Local energies of the XXZ chain

Each site n ∈ ℤ has a spin ½, with Pauli matrices Xₙ, Yₙ, Zₙ, and

H = Σₙ [XₙXₙ₊₁ + YₙYₙ₊₁ + 1.5 ZₙZₙ₊₁].

Bound the ground-state energy per site, e, by Barta's inequality with Jastrow functions.

Bounds are rounded outwards (lower ones down, upper ones and ⟨H⟩ up), but a fraction's decimal after ≈ is rounded to the nearest. Gaps come from the printed bounds.

Turning sites 1, 3, … by π about z leaves no positive off-diagonal element. The ground state is then nonnegative, so for any ψ > 0, e is an average of the local energy Hψ/ψ per site over configurations, and at least its minimum.

For ψ = 1 the local energy is 1.5 on the repeated pattern ↑, −3.5 on ↑↓, −11/6 on ↑↑↓ and −1 on ↑↑↑↓, and a search of all patterns finds nothing lower than −3.5.

For ψ = Πₙ u^((1/2) ZₙZₙ₊₁), lowering Zₙ and raising Zₙ₊₁ multiplies ψ by u^(−Zₙ₋₁ + Zₙ₊₂) (with the values before the move).

pattern | local energy | at u = 2/3
↑ | 1.5 | 1.5000
↑↓ | −1.5 − 2u² | −2.3889
↑↑↓ | −11/6 | −1.8333
↑↑↑↓ | −1 | −1.0000
↑↑↓↓ | −u⁻² | −2.2500

Each piece of the local energy depends on at most four consecutive spins, so a configuration is a path through overlapping words, and the lowest is a cycle. The table shows a few, including the lowest from a search of them all, the pattern ↑↓, so e ≥ −43/18 ≈ −2.3889. In units of 1/18, the pieces that depend on a word's last spin and on none later add up to 27 on ↑↑↑↑, −27 on ↑↑↑↓, −63 on ↑↑↓↑, −54 on ↑↑↓↓, −9 on ↑↓↑↑, −43 on ↑↓↑↓, −27 on ↑↓↓↑, 27 on ↑↓↓↓, 27 on ↓↑↑↑, −27 on ↓↑↑↓, −43 on ↓↑↓↑, −9 on ↓↑↓↓, −54 on ↓↓↑↑, −63 on ↓↓↑↓, −27 on ↓↓↓↑, 27 on ↓↓↓↓. With V equal to −4 on ↑↑↑, −20 on ↑↑↓, 0 on ↑↓↑, −4 on ↑↓↓, −4 on ↓↑↑, 0 on ↓↑↓, −20 on ↓↓↑, −4 on ↓↓↓, adding V(word without its first spin) − V(word without its last) brings each to −43 or more.

For ψ = Πₙ u^((1/2) ZₙZₙ₊₁) v^((1/2) ZₙZₙ₊₂) w^((1/2) ZₙZₙ₊₃), lowering Zₙ and raising Zₙ₊₁ multiplies ψ by u^(−Zₙ₋₁ + Zₙ₊₂) v^(−Zₙ₋₂ + Zₙ₋₁ − Zₙ₊₂ + Zₙ₊₃) w^(−Zₙ₋₃ + Zₙ₋₂ − Zₙ₊₃ + Zₙ₊₄).

pattern | local energy | at u = 4/9, v = 7/9, w = 9/10
↑ | 1.5 | 1.5000
↑↓ | −1.5 − 2u²v⁻⁴w⁴ | −2.2083
↑↑↓ | −0.5 − (4/3)v²w⁻⁴ | −1.7294
↑↑↑↓ | −w² | −0.8100
↑↑↓↓ | −u⁻²v⁴ | −1.8526
↑↑↑↓↓↓ | 0.5 − (2/3)u⁻²w⁴ | −1.7143
↑↑↓↓↑↓ | −7/6 − (1/3)(u⁻²v⁴w⁻⁴ + u²w⁻⁴) | −2.2083

With words of eight spins, the search finds no cycle below the pattern ↑↓, so e ≥ −2.2083.

A matrix-product state of bond dimension 32 gives e ≤ −2.093. Each row below optimizes one factor for every product of z components of its type and of even degree. The factors printed above were simplified, so a row of the same type can do better. A gap is the distance to −2.093 as a fraction of |e| ≈ 2.093.

products | factors | e ≥ | gap | some lowest patterns | ⟨H⟩ in ψ | time
pairs, distance ≤ 1 | 1 | −2.351 | 12% | ↑↓, ↑↑↓↓ | −1.779 | 0.01 s
pairs, distance ≤ 2 | 2 | −2.351 | 12% | ↑↓, ↑↑↓, ↑↑↓↓ | −1.228 | 0.02 s
pairs, distance ≤ 3 | 3 | −2.201 | 5.2% | ↑↓, ↑↑↓↓, ↑↑↑↓↓↓ | −1.978 | 0.02 s
pairs, distance ≤ 4 | 4 | −2.201 | 5.2% | ↑↓, ↑↑↑↓↓, ↑↑↑↓↓↓ | −1.950 | 0.02 s
pairs, distance ≤ 5 | 5 | −2.174 | 3.9% | ↑↓, ↑↑↓↑↓↓, ↑↑↓↓↑↓ | −1.996 | 0.06 s
pairs, distance ≤ 6 | 6 | −2.174 | 3.9% | ↑↓, ↑↑↑↑↓↓↓↓, ↑↑↓↑↓↑↓↓ | not computed | 0.1 s
degree ≤ 4, distance ≤ 5 | 15 | −2.152 | 2.8% | ↑↓, ↑↑↓↓, ↑↑↓↓↑↓ | 1.388 | 0.2 s
degree ≤ 4, distance ≤ 6 | 26 | −2.152 | 2.8% | ↑↓, ↑↑↓, ↑↑↓↓ | not computed | 0.9 s

So local energies and that state give −2.152 ≤ e ≤ −2.093. The lower bound comes from the optimized factors of the row “degree ≤ 4, distance ≤ 5”, by a separate certificate that is not printed. For comparison, locally translation-invariant density matrices on seven spins give e ≥ −2.152 (0.5 s).